A local average in the hard-core lattice gas on a three-dimensional net with coordination 2 and 6

The infinite net has sites A, B and C in each cell (x,y,z). The bonds are A–A(1,0,0), A–B, A–B(−1,0,0), A–B(0,−1,0), A–C(0,0,−1), B–B(1,0,0), B–C and their translates, where a bare letter means cell 0. Each site holds n = 0 or 1 particles. The Boltzmann weight has a factor (1 − nᵢnⱼ) for each bond and (1/2)^nᵢ for each site. Bound ⟨nᵢ⟩ on site A, averaged over the lattice's symmetries, in any periodic Gibbs state.

Bounds are rounded outwards (lower ones down, upper ones up), and the gaps between them come from the printed numbers.

Averaging over lattice symmetries keeps a state Gibbs. In a Gibbs state any finite set of free sites has Boltzmann probabilities given its boundary (the Dobrushin–Lanford–Ruelle equations), but the boundary's distribution is unknown. So any quantity's average lies between its least and greatest conditional mean, and terms that average to zero by symmetry may be added to it first. The tables give these conditional means, with one boundary state for each distinct row of means, and in each ⟨X⟩ is the wanted average. Boundary states that break an exclusion, or leave the free sites no allowed state, cannot occur and are left out.

Let site 0 = A be free, with the boundary 1 = A(1,0,0), 2 = A(−1,0,0), 3 = B, 4 = B(−1,0,0), 5 = B(0,−1,0), 6 = C(0,0,−1). Take X = n₀ and Y = (n₃ + n₄)/2. By symmetry ⟨X⟩ = ⟨Y⟩.
boundary | odds 0:1 | X | Y | X − (X − Y) | X − (2/5)(X − Y)
000000 | 2:1 | 1/3 | 0 | 0 | 1/5
000001 | 1:0 | 0 | 0 | 0 | 0
000100 | 1:0 | 0 | 1/2 | 0.500 | 1/5
X − (X − Y) is least at 000000 and 000001, so ⟨X⟩ ≥ 0. X − (2/5)(X − Y) is greatest at 000000 and 000100, so ⟨X⟩ ≤ 1/5.

Let sites 0 = C(0,0,−1) and 1 = A be free, with the boundary 2 = B(0,0,−1), 3 = A(1,0,0), 4 = A(−1,0,0), 5 = B, 6 = B(−1,0,0), 7 = B(0,−1,0). Take X = n₁, Y = (n₂ + n₃ + n₄ + n₅ + n₆ + n₇)/6, V = n₂ and W = (n₅ + n₆)/2. By symmetry ⟨X⟩ = ⟨Y⟩, ⟨X⟩ = ⟨V⟩ and ⟨V⟩ = ⟨W⟩.
boundary | odds 00:01:10 | X | Y | V | W | X − (2/3)(X − Y) + (1/9)(X − V) | X − (5/17)(X − V) − (6/17)(V − W)
000000 | 2:1:1 | 1/4 | 0 | 0 | 0 | 1/9 | 3/17
000001 | 2:0:1 | 0 | 1/6 | 0 | 0 | 1/9 | 0
000010 | 2:0:1 | 0 | 1/6 | 0 | 1/2 | 1/9 | 3/17
000011 | 2:0:1 | 0 | 1/3 | 0 | 1/2 | 0.222 | 3/17
001001 | 2:0:1 | 0 | 1/3 | 0 | 0 | 0.222 | 0
001101 | 2:0:1 | 0 | 1/2 | 0 | 1/2 | 0.333 | 3/17
011001 | 2:0:1 | 0 | 1/2 | 0 | 0 | 0.333 | 0
100000 | 2:1:0 | 1/3 | 1/6 | 1 | 0 | 0.148 | 3/17
100001 | 1:0:0 | 0 | 1/3 | 1 | 0 | 1/9 | −0.059
100010 | 1:0:0 | 0 | 1/3 | 1 | 1/2 | 1/9 | 0.118
100011 | 1:0:0 | 0 | 1/2 | 1 | 1/2 | 0.222 | 0.118
101001 | 1:0:0 | 0 | 1/2 | 1 | 0 | 0.222 | −0.059
101101 | 1:0:0 | 0 | 2/3 | 1 | 1/2 | 0.333 | 0.118
111001 | 1:0:0 | 0 | 2/3 | 1 | 0 | 0.333 | −0.059
X − (2/3)(X − Y) + (1/9)(X − V) is least at 000000, 000001 and three other rows, so ⟨X⟩ ≥ 1/9. X − (5/17)(X − V) − (6/17)(V − W) is greatest at 000000, 000010 and three other rows, so ⟨X⟩ ≤ 3/17.

Using every such identity gives a linear program for the boundary states' probabilities. Each row below adds one set of free sites, which replaces any that it contains. Gaps are relative to |⟨nᵢ⟩|, which is 0.128 at the last row's midpoint.
region added | unknowns | ⟨nᵢ⟩ ≥ | ⟨nᵢ⟩ ≤ | gap | time
each single site | 23 | 0.086 | 0.200 | 89% | 0.03 s
C(0,0,−1), A | 20 | 0.111 | 0.177 | 52% | 0.02 s
B(−1,0,0), A | 98 | 0.111 | 0.151 | 31% | 0.06 s
A, A(1,0,0) | 181 | 0.111 | 0.140 | 23% | 0.1 s
B(−1,0,0), C(−1,0,0), A | 227 | 0.111 | 0.139 | 22% | 0.1 s
C(0,0,−1), A, A(1,0,0) | 300 | 0.111 | 0.138 | 21% | 0.3 s
C(0,0,−1), B(−1,0,0), C(−1,0,0), A | 234 | 0.111 | 0.138 | 21% | 0.2 s
C(0,0,−1), C(1,0,−1), A, B, A(1,0,0) | 246 | 0.111 | 0.136 | 20% | 0.2 s
C(0,0,−1), C(1,0,−1), A, B, C, A(1,0,0) | 168 | 0.111 | 0.136 | 20% | 0.1 s
C(0,0,−1), B(−1,0,0), C(−1,0,0), A, B, C, A(1,0,0) | 972 | 0.121 | 0.135 | 11% | 6 s

In row 9, the range is [0.000, 0.228] from one region and its own symmetries alone, [0.111, 0.143] with identities between single sites and [0.111, 0.136] with those between pairs. The largest shifts, in total variation, that each neighbour alone can cause in a site's distribution sum to as much as 6×1/3 = 2.00, so Dobrushin's criterion does not apply. With the weight (1/2)^(nᵢ) changed to w^(nᵢ), row 9 gives [0.083, 0.091] at w = 1/5, [0.099, 0.116] at w = 1/3, [0.117, 0.152] at w = 2/3 and [0.121, 0.162] at w = 4/5.